A particle in a dodecomino with two partitions

· · · · A ·
B C D E F ·
G H I J K L

A to L are unit squares. Walls of zero thickness stand between D and E and between J and K. Bound the lowest eigenvalue λ of the continuum −∇² in the lettered region, with ψ = 0 on its walls. Which shared edges matter most to the lower bound?

Bounds are rounded outwards (lower ones down, upper ones up). Gaps and losses come from the printed bounds.

Enlarging the region lowers λ, so the enclosing 6×3 box gives λ ≥ π²(1/36 + 1/9) ≥ 1.370. Rounding it into a disc of the same area 12 also lowers it (Faber–Krahn), so λ ≥ 2.4048²π/12 ≥ 1.514. Along a wall-to-wall chord of length ℓ, the kinetic energy is at least π²/ℓ² per unit probability. Summed over the axis-parallel chords through a point, 1/ℓ² is 1/16 + 1/4 = 5/16 in G, H, I and J; 1/9 + 1/4 = 13/36 in B, C, D, F and K; 1/4 + 1/4 = 1/2 in E; 1/9 + 1 = 10/9 in A; 1/4 + 1 = 5/4 in L. So λ ≥ 5π²/16 ≥ 3.084.

The inscribed 3×2 rectangle BCDGHI gives λ ≤ 13π²/36 ≤ 3.565. A better trial state mixes the normalized ground states of two rectangles, each extended by zero: u₁ on BCDGHI (3×2, level 3.565) and u₂ on GHIJ (4×1, level 10.49). Where they overlap, (∫uᵢuⱼ, ∫∇uᵢ·∇uⱼ) is (0.534, 1.65) for u₁u₂. These are rounded to the safe side, and ψ = 25u₁ + u₂ has ∫ψ² ≥ 652.7 and ∫|∇ψ|² ≤ 2321.115, so λ ≤ 3.557.

Hersch's method gives each shared edge its own number p, and adds p∫ψ² over that edge to the energy on one side and −p∫ψ² on the other, which changes nothing in total. Each square then separates into intervals with these Robin coefficients at their ends (∞ at walls), and λ is at least the lowest square's level. The table gives each interval's two coefficients and its ground state, with rounded constants and coordinates measured within the square, and adds up the exact levels, each rounded down.

square | x ends: ground state | y ends: ground state | level ≥
A | (∞, ∞): sin(πx) | (−2.57, ∞): sinh(2.54(1−y)) | 9.869 − 6.442 = 3.427
B | (∞, −0.66): sin(0.976x) | (0, ∞): cos(πy/2) | 0.953 + 2.467 = 3.420
C | (0.66, 0.36): cos(0.961x − 0.60) | (0.01, ∞): sin(1.58(1−y)) | 0.922 + 2.487 = 3.409
D | (−0.36, ∞): sin(1.30(1−x)) | (−0.35, ∞): sin(1.31(1−y)) | 1.692 + 1.715 = 3.407
E | (∞, 0.87): sin(1.98x) | (−1.17, ∞): sinh(0.726(1−y)) | 3.936 − 0.528 = 3.408
F | (−0.87, ∞): sin(0.616(1−x)) | (1.67, 2.57): cos(1.74y − 0.76) | 0.380 + 3.028 = 3.408
G | (∞, −0.66): sin(0.976x) | (∞, 0): sin(πy/2) | 0.953 + 2.467 = 3.420
H | (0.66, 0.4): cos(0.980x − 0.59) | (∞, −0.01): sin(1.56y) | 0.960 + 2.447 = 3.407
I | (−0.4, 1.29): sin(0.536(1−x) + 0.39) | (∞, 0.35): sin(1.77y) | 0.287 + 3.120 = 3.407
J | (−1.29, ∞): sinh(0.960(1−x)) | (∞, 1.17): sin(2.08y) | −0.923 + 4.337 = 3.414
K | (∞, 2.57): sin(2.39x) | (∞, −1.67): sinh(1.52y) | 5.721 − 2.300 = 3.421
L | (−2.57, ∞): sinh(2.54(1−x)) | (∞, ∞): sin(πy) | −6.442 + 9.869 = 3.427

Hence λ ≥ 3.407, set by D, H and I. Subdividing tightens this. Each row below uses the optimal p on its grid for the lower bound, and Rayleigh–Ritz with piecewise biquadratic functions for the upper one. Graded parts grow as 1:3:5:… from both ends.

parts per side | numbers p | functions | lower | upper | gap/upper | time
1 | 13 | 27 | 3.410 | 3.525 | 3.3% | 10 ms
2 equal | 74 | 149 | 3.446 | 3.496 | 1.4% | 20 ms
4 equal | 340 | 681 | 3.464 | 3.490 | 0.74% | 40 ms
8 equal | 1448 | 2897 | 3.474 | 3.488 | 0.40% | 0.2 s
8 graded | 1448 | 2897 | 3.4799 | 3.4854 | 0.16% | 0.2 s
16 graded | 5968 | 11937 | 3.4831 | 3.4849 | 0.052% | 0.8 s

The certificate's 3.407 closes 81% of the gap between the chords' 3.084 and the upper bound 3.4849.

The undivided squares give 3.410 with optimal p. Here one edge at a time is held at p = 0, a plain Neumann cut, and the others are re-optimized.

edge | size of its best p | λ ≥ | loss
I–J | 1.29 | 3.266 | 0.144
G–H | 0.67 | 3.294 | 0.116
B–C | 0.66 | 3.296 | 0.114
H–I | 0.40 | 3.350 | 0.060
D–I | 0.35 | 3.353 | 0.057
C–D | 0.36 | 3.359 | 0.051
E–J | 1.17 | 3.363 | 0.047
E–F | 0.87 | 3.396 | 0.014
A–F | 2.57 | 3.398 | 0.012
F–K | 1.67 | 3.400 | 0.010
K–L | 2.57 | 3.406 | 0.004
C–H | 0.01 | 3.410 | <0.001
B–G | 0.002 | 3.410 | <0.001

The largest p, 2.57 at A–F (tied with one other), isn't the most needed: its two squares hold <0.1% of the best trial state, and those of I–J hold 13%.